Band bottom of a square array of antidots with plane group p4

A particle in the infinite continuum has H = −∇²/(4π²) + V. The cell is spanned by perpendicular vectors of length 1. With centres in fractional coordinates, V = 10 in discs of radius 0.06 centred at (0, 1/2) and (1/2, 0); V = 5 in discs of radius 0.09 centred at (0.3, 0.35), (0.35, 0.7), (0.65, 0.3) and (0.7, 0.65); and V = 0 elsewhere. Bound its least energy E₀.

Bounds are rounded outwards (lower ones down, upper ones up), and each term in a sum's upper bound is rounded up. Percentage widths come from the printed numbers.

The discs fill f = 2×π×0.06² ≈ 0.022619 and 4×π×0.09² ≈ 0.101788 of the cell. So ⟨V⟩ ≈ 0.73513, its variance is σ² ≈ 4.2662, and 0 ≤ E₀ ≤ 0.736. Wave vectors are listed in the reciprocal basis, so exp(2πi G·r) is periodic for integers G = (h, j), and |G|² = h² + j². The ground state is periodic, and every wave but the constant has kinetic energy t = |G|² ≥ 1. Temple's bound is ⟨V⟩ − σ²/(1 − ⟨V⟩) ≥ −15.4, no better than min V. Capping all those t at 1 lowers H to 1 + V minus the projector on the constant. So E is a lower bound if 1 + V − E is positive, with harmonic mean at least 1. At E = 0.107 that mean is 1/(0.022619/10.893 + 0.101788/5.893 + 0.875593/0.893) ≈ 1.0001.

The Fourier coefficients are V(G) = Σ V f F S, where F = 2J₁(x)/x at x = 2π|G| × radius, and S is the mean of exp(−2πi G·r) over the centres. Let w sum |V(G)|² over a set of equivalent G, so that by Parseval the w total σ². Off the constant, H ≥ t, so by the Schur complement any E below 1 with Σ w/(t − E) ≤ ⟨V⟩ − E is a lower bound. Try E = 0.099, with F and w calculated from unrounded values:

G | count | t | x | F | S | w | w/(t − 0.099) ≤
(1, 0) | 4 | 1 | 0.38, 0.57 | 0.982, 0.961 | 0, −0.448 | 0.1922 | 0.2134
(1, 1) | 4 | 2 | 0.53, 0.80 | 0.965, 0.922 | −1, 0.182 | 0.0708 | 0.0373
(2, 0) | 4 | 4 | 0.75, 1.13 | 0.931, 0.848 | 1, −0.559 | 0.00381 | 0.0010
(2, 1) | 4 | 5 | 0.84, 1.26 | 0.914, 0.813 | 0, 0.071 | 0.00345 | 0.0008
(1, 2) | 4 | 5 | 0.84, 1.26 | 0.914, 0.813 | 0, 0.5 | 0.1712 | 0.0350
(2, 2) | 4 | 8 | 1.07, 1.60 | 0.864, 0.713 | 1, 0.25 | 0.3276 | 0.0415
(3, 0) | 4 | 9 | 1.13, 1.70 | 0.848, 0.681 | 0, 0.880 | 0.3720 | 0.0418
(3, 1) | 4 | 10 | 1.19, 1.79 | 0.833, 0.650 | −1, 0 | 0.142 | 0.0144
(1, 3) | 4 | 10 | 1.19, 1.79 | 0.833, 0.650 | −1, −0.769 | 0.7847 | 0.0793

The remaining 2.1984, or 52% of σ², has t ≥ 13 and adds at most 0.1705. The total, 0.6350, is under ⟨V⟩ − E ≥ 0.6361, so E₀ ≥ 0.099, which is worse than 0.107.

Now keep all waves below t = Λ, and write [g] for a function's matrix in them. Schur's bound subtracts ([V²] − [V]²)/(Λ − E) from [V]. Capping the kinetic energy at Λ replaces [V] by [1/(Λ + V − E)]⁻¹ − Λ + E, since a positive g is at least [1/g]⁻¹. Either way, E is a lower bound if t plus that matrix has no eigenvalue below E.

waves | Λ | Ritz (upper) | Schur | capped | width/(⟨V⟩ − E₀) | time
1 | 1 | 0.74 | −1.21 | 0.10 | 189% | 4 ms
9 | 4 | 0.49 | −0.34 | 0.26 | 68% | 5 ms
21 | 8 | 0.47 | 0.16 | 0.33 | 41% | 6 ms
69 | 25 | 0.402 | 0.381 | 0.384 | 5.3% | 13 ms
193 | 64 | 0.3968 | 0.3921 | 0.3924 | 1.3% | 63 ms
593 | 193 | 0.39570 | 0.39474 | 0.39476 | 0.28% | 0.7 s

So 0.39476 ≤ E₀ ≤ 0.39570. The table's percentages take ⟨V⟩ − E₀ as 0.33943. From 69 waves on, the width falls about as Λ^−1.4. The Ritz state has kinetic energy 0.21, and 0.61% and 2.6% of its weight in the two sets of discs, which fill 2.3% and 10%.

Second-order perturbation theory has Σw/t ≈ 0.1922 + 0.0354 + 0.0010 + 0.0007 + 0.0342 + 0.0410 + 0.0413 + 0.0142 + 0.0785, plus at most 0.1692. Its energy, in [0.127, 0.297], is provably too low.

At other strengths:

V scaled by | ⟨V⟩ | capped, one wave | E₀ from 193 waves
−1 | −0.735 | −9.026 | [−1.473, −1.427]
0.25 | 0.184 | 0.075 | [0.1546, 0.1553]
1 | 0.735 | 0.107 | [0.3924, 0.3968]
4 | 2.941 | 0.119 | [0.585, 0.599]